Zero-point energy of PBr₂ with the exact kinetic energy

In PBr₂, let ρ₁ and ρ₂ be the vectors from the central P to the two Br atoms, in units of 2.228 Å, and θ the angle between them. Put uᵢ = 1/|ρᵢ|, zᵢ = 1 − uᵢ and d = cos θ + 0.242. With the commonest isotopes and the centre of mass removed, in cm⁻¹,

H = −0.04303(∇₁² + ∇₂²) − (0.3311∇₁ + 0.3311∇₂)² + V₁ + V₂ + 0.04303(u₁² + u₂²)(291000d² + 97000d³) + W,
Vᵢ = 250000zᵢ² − 336000zᵢ³ + 10000000zᵢ⁶,
W = 70000z₁z₂ − 8500(z₁u₁d + z₂u₂d).

The potential was fitted to B3LYP/def2-TZVPP gradients near equilibrium, except for the sixth powers, which were added to keep each Vᵢ above most of its quadratic term. The rounded numbers define H. Bound the lowest of its levels E₀ ≤ E₁ ≤ … with zero angular momentum and no exchange symmetry imposed. All claims are about this model, not about experiment.

Bounds, including any figure marked "at least", are rounded outwards (lower ones down, upper ones up), and the coefficients of inequalities in the safe direction. Gaps and percentages come from the printed bounds.

Three steps lead to a solvable operator below H. The term with the sum of gradients is the central P atom's kinetic energy, which is nonnegative and is dropped. By Sturm's theorem Vᵢ ≥ 198000zᵢ². And completing squares, 70000z₁z₂ ≥ −35000(z₁² + z₂²) and −8500zᵢuᵢd ≥ −8400zᵢ² − 50000·0.04303uᵢ²d².

At zero angular momentum ψ depends only on the lengths ρᵢ and on c = cos θ, and on ρ₁ρ₂ψ each −∇ᵢ² acts as −∂²/∂ρᵢ² + uᵢ²L², with L² = −∂_c(1 − c²)∂_c. What is left therefore separates, since both bonds see the same angular operator L² + 241000d² + 97000d³. Its lowest levels λ are at least 475.39 and 1425.99, as found in Legendre polynomials with the potential among high degrees replaced by its minimum.

Each bond is then a Kratzer problem k(−∂²/∂ρ² + λu²) + Dz², with levels D(1 − g/n²) for g = D/k and n = v + ½ + √(g + λ + ¼), v = 0, 1, …. For P–Br, k = 0.04303 and D = 198000 − 35000 − 8400 = 154600, so g ≈ 3592840 and the lowest has n − √g ≈ 0.625463 and an energy of at least 101.97. Adding the two bonds' energies at the same λ, for quanta (v₁, v₂, angular), gives E₀ ≥ 203.94 from (0, 0, 0), E₁ ≥ 285.64 from (0, 0, 1), E₂ ≥ 366.78 from (0, 1, 0) and E₃ ≥ 366.78 from (1, 0, 0) (700 ms).

That bound on E₀ is 251 under the best upper bound below, or 55% of E₀. In the best trial state below (uncertified), the central atom's kinetic energy accounts for 148 of it, the lowered stretching curves for 40 and the cross terms for 33; the other 30 is gained by relaxing the state.

Temple's inequality needs a bound on E₁ above E₀ ≈ 454.5, and 285.64 is below it. Call the separable operator H₀. The levels of H₀ + t(H − H₀) rise with t, so a lower bound at one t holds at all larger t, and for H. If at some t a level's Ritz value is under the known bound on the next, Lehmann's method bounds that level and all lower ones from below. Starting from the separable state (0, 0, 5), with 520 functions (34 s):

t | known | Ritz value of the level beneath, at this t | new bounds
0.08 | E₁₄ ≥ 610.24 | 598.8 | E₁₃ ≥ 598.7, E₈ ≥ 589.3
0.2 | E₈ ≥ 589.3 | 577.9 | E₇ ≥ 577.8, E₅ ≥ 559.6
0.34 | E₅ ≥ 559.6 | 549.1 | E₄ ≥ 549, E₃ ≥ 542.8
0.42 | E₃ ≥ 542.8 | 537.4 | E₂ ≥ 537.3
0.8 | E₂ ≥ 537.3 | 529.3 | E₁ ≥ 529.3

Now take ρ₁^1281.2 exp(−1280ρ₁) ρ₂^1281.2 exp(−1280ρ₂) (1 − cos θ)^159(1 + cos θ)^97 times a polynomial in ρ₁, ρ₂ and cos θ. All integrals are rational multiples of its norm (4.2 s). The Ritz energy ε is an upper bound, and with E₁ ≥ 529.3 and the variance σ², Temple's lower bound is ε − σ²/(529.3 − ε), provided that the denominator is positive.

degree | functions | ε | σ² | Temple's bound | gap/E₀
0 | 1 | 481.8 | 13140 | 205.1 | 61%
2 | 10 | 458.1 | 2624 | 421.2 | 8.1%
4 | 35 | 455.1 | 523.7 | 447.9 | 1.6%
6 | 84 | 454.7 | 92.56 | 453.3 | 0.31%
8 | 165 | 454.55 | 14.83 | 454.34 | 0.046%
10 | 286 | 454.537 | 2.227 | 454.506 | 0.0068%

So 454.506 ≤ E₀ ≤ 454.537 for PBr₂. The harmonic frequencies of this H are 393.682, 392.557 and 124.814, and half their sum, 455.5265, is too high by at least 0.98. The best state has ⟨zᵢ⟩ = 0.00149 and ⟨d⟩ = −0.00019, uncertified.

Gaps and ratios use the printed bounds unless stated. Intermediate decimals and uncertified values are each rounded from full precision, but the half sum and the gain from relaxing use the printed ones. The final lower bound is the row of degree 10.